Delsarte–Yudin and Cohn–Woo three-point bounds for 54 particles on the sphere S⁵ with the Riesz repulsion 1/r⁴

N = 54 classical particles lie on the unit sphere in ℝ⁶, and r is the chord between two. The energy E sums 1/r⁴ over all 1431 pairs, and E₀ is its minimum.

Bounds are rounded outwards (lower ones down, upper ones up). The percentages that pairs and triples leave or close come from the printed bounds, and shares of the slack are rounded so that they add up.

With t = x·y = 1 − r²/2, a pair has f(t) = 1/(2 − 2t)². The zonal polynomials of S⁵ are P₁ = t, P₂ = (6t² − 1)/5, P₃ = (8t³ − 3t)/5, P₄ = (80t⁴ − 48t² + 3)/35, P₅ = (24t⁵ − 20t³ + 3t)/7, P₆ = (112t⁶ − 120t⁴ + 30t² − 1)/21, … By the addition theorem, each structure factor S_k = 1 + (1/27) Σ_pairs P_k(t) is a sum of squares. For h = Σ c_k P_k,
E = 1458 c₀ − 27 h(1) + Σ_pairs (f − h) + 27 Σ_(k≥1) c_k S_k,
so E₀ ≥ 1458 c₀ − 27 h(1) if h ≤ f and c₁, c₂, … ≥ 0.

Where should h touch f? The uniform moments are ⟨t^j⟩ = 0, 1/6, 0, 1/16, 0, 1/32, … If S₁ to S_m vanished, a particle's 53 partners would have Σ t^j = 54⟨t^j⟩ − 1 = −1, 8, −1, 19/8, −1, 11/16, … up to j = m. Rule m, the Gauss or Radau quadrature for these sums, puts w partners at each root t of a polynomial. As f's derivatives are nonnegative, its Hermite interpolant there is an h ≤ f. Each has c_k ≥ 0, and proves E₀ ≥ 27 Σ w f. The last column is the rule's own 1 + Σ w P_(m+1)(t), which no real configuration can make negative. All entries are calculated from the unrounded t and w.
m | polynomial | t (w) | f(t) | lower bound | S_(m+1)
1 | 53t + 1 | −0.019 (53) | 0.2408 | 344 | −9.6
2 | (t + 1)(52t − 7) | −1 (7.17), 0.135 (45.83) | 0.06250, 0.3338 | 425 | −9.7
3 | 47t² + 5t − 7 | −0.443 (24.17), 0.336 (28.83) | 0.1201, 0.5677 | 520.3 | −2.5
4 | (t + 1)(56t² − 4t − 7) | −1 (1.53), −0.320 (27.58), 0.391 (23.89) | 0.06250, 0.1436, 0.6742 | 544.4 | −1.4
5 | 72t³ + 40t² − 17t − 5 | −0.747 (5.37), −0.224 (26.25), 0.415 (21.39) | 0.08190, 0.1669, 0.7314 | 552.51 | 1.9
At m = 6, the rule has a root outside (−1, 1). Rule 5 has S₇ = 3.0, S₈ = −0.042, S₉ = −0.15, S₁₀ = 1.5, S₁₁ = 1.2. Imposing S_k ≥ 0 up to k = 20 gives 552.76.

For an explicit h of degree 5, round the nodes to −0.7, −0.7, −0.2, −0.2, 0.4, 0.4 (doubled where h is tangent). Calculated unrounded and shown to 5 decimals, f's divided differences are
order 0: 0.08651, 0.08651, 0.17361, 0.17361, 0.69444, 0.69444
order 1: 0.10177, 0.17421, 0.28935, 0.86806, 2.31481
order 2: 0.14488, 0.23028, 0.96451, 2.41127
order 3: 0.1708, 0.66748, 2.41127
order 4: 0.45153, 1.58526
order 5: 1.03067
h = 0.08651 + 0.10177(t + 0.7) + 0.14488(t + 0.7)² + 0.1708(t + 0.7)²(t + 0.2) + 0.45153(t + 0.7)²(t + 0.2)² + 1.03067(t + 0.7)²(t + 0.2)²(t − 0.4)
= 0.24624 + 0.46621t + 0.72068t² + 1.3649t³ + 1.89446t⁴ + 1.03067t⁵
= 0.48476 + 1.1713 P₁ + 1.5478 P₂ + 1.38986 P₃ + 0.82883 P₄ + 0.30061 P₅.
Here f − h = (t + 0.7)²(t + 0.2)²(t − 0.4)² f⁽⁶⁾(ξ)/720 ≥ 0, h(1) = 5.72316 and E₀ ≥ 552.2.

Could real particles follow rule 5? Call its shells A, B, C. The polynomials ℓ_a = Σ ℓ_ak P_k that are 1 on shell a and 0 on the others are 0.1212 − 0.3149 P₁ + 1.3695 P₂, 0.4295 − 0.9918 P₁ − 2.4911 P₂, 0.4493 + 1.3067 P₁ + 1.1216 P₂. Sums of their products would be uniform averages, so a pair in shell c, at t, would carry 54 Σ ℓ_ak ℓ_bk P_k(t)/n_k − ℓ_a(1)δ_bc − ℓ_b(1)δ_ac triangles with the other sides a and b, where n_k = 1, 6, 20 counts harmonics. The table uses the unrounded t and ℓ, and takes each triangle on one of its sides.
ab on c | Gram determinant | count
AA on A | −1.509 | 0.154
AB on A | −0.416 | −0.565
AC on A | 0.175 | 4.778
BB on A | 0.267 | 11.22
BC on A | 0.358 | 15.592
CC on A | −0.161 | 1.015
BB on B | 0.827 | 11.744
BC on B | 0.769 | 11.21
CC on B | 0.528 | 6.988
CC on C | 0.626 | 11.554
The count is negative for AB on A. The count is positive, although a negative determinant forbids the triangle, for AA on A and CC on A.

For three distinct particles x, y, z let u = x·y, v = x·z, p = y·z − uv and q = (1 − u²)(1 − v²). The zonal polynomials of the azimuths about x become Q₀ = 1, Q₁ = p, Q₂ = (5p² − q)/4, Q₃ = (7p³ − 3pq)/4, Q₄ = (21p⁴ − 14p²q + q²)/8, Q₅ = (33p⁵ − 30p³q + 5pq²)/8, … Averaged over triples, M_k[i, j] = 52⟨u^i v^j Q_k⟩ + ⟨u^(i+j) (1 − u²)^k⟩ is positive semidefinite, by the same addition theorem, and the Gram determinant requires q ≥ p². A semidefinite program adds this up to total degree D, and interval arithmetic verifies its bound.
D | moments | nearest shells t (w) with w > 0.06, uncertified | lower bound | seconds
10 | 66 | …, −0.81 (2.8), −0.51 (6.3), −0.19 (22.9), 0.42 (20.9), 0.58 (0.1) | 553.57 | 0.4
12 | 101 | …, −0.56 (6.1), −0.2 (22.9), 0.09 (1.2), 0.42 (20.4), 0.57 (0.2) | 554.37 | 1.1
14 | 146 | …, −0.59 (4.9), −0.36 (7.3), −0.15 (18), 0.25 (1.9), 0.43 (19.2) | 554.90 | 12
16 | 203 | …, −0.44 (7.5), −0.21 (12.9), −0.08 (8.3), 0.38 (6), 0.44 (14.4) | 555.47 | 37

The best of 1000 numerical descents has, numerically, 3 kinds of site (40 + 10 + 4), with t from −1 to 0.495. Its verified energy gives 555.47 ≤ E₀ ≤ 558.54. Pairs alone leave 1.0% of the upper bound. Triples close 14.0% of that at D = 10, 27.9% at D = 12, 37.0% at D = 14 and 46.9% at D = 16, leaving 0.55%.

At D = 14 the gain over pairs (uncertified) falls to 83% without M₀, 42% without M₁, 56% without M₂, 74% without M₃ and 92% without M₄. It stays above 95% without any one of q ≥ p² and M₅. These tests don't cover the other constraints. At D = 16, S₁ to S₉ are 0, 0.0014, 0, 0.0038, 0.11, 2.1, 2.1, 0.66, 0.17 in the relaxed optimum (where 0 means under 10⁻⁴) and 0, 0.00040, 0, 0.010, 0.24, 2.1, 1.8, 0.88, 0.14 in the trial. On the trial, the certificate's slack comes from penalized triangles (36%), M₂ (24%), M₄ (16%), M₅ (9%), M₃ (8%), M₀ (6%) and smaller terms (1%). No pair's slack can exceed the gap, so interval bounds on it show that a ground state has every r ≥ 0.47.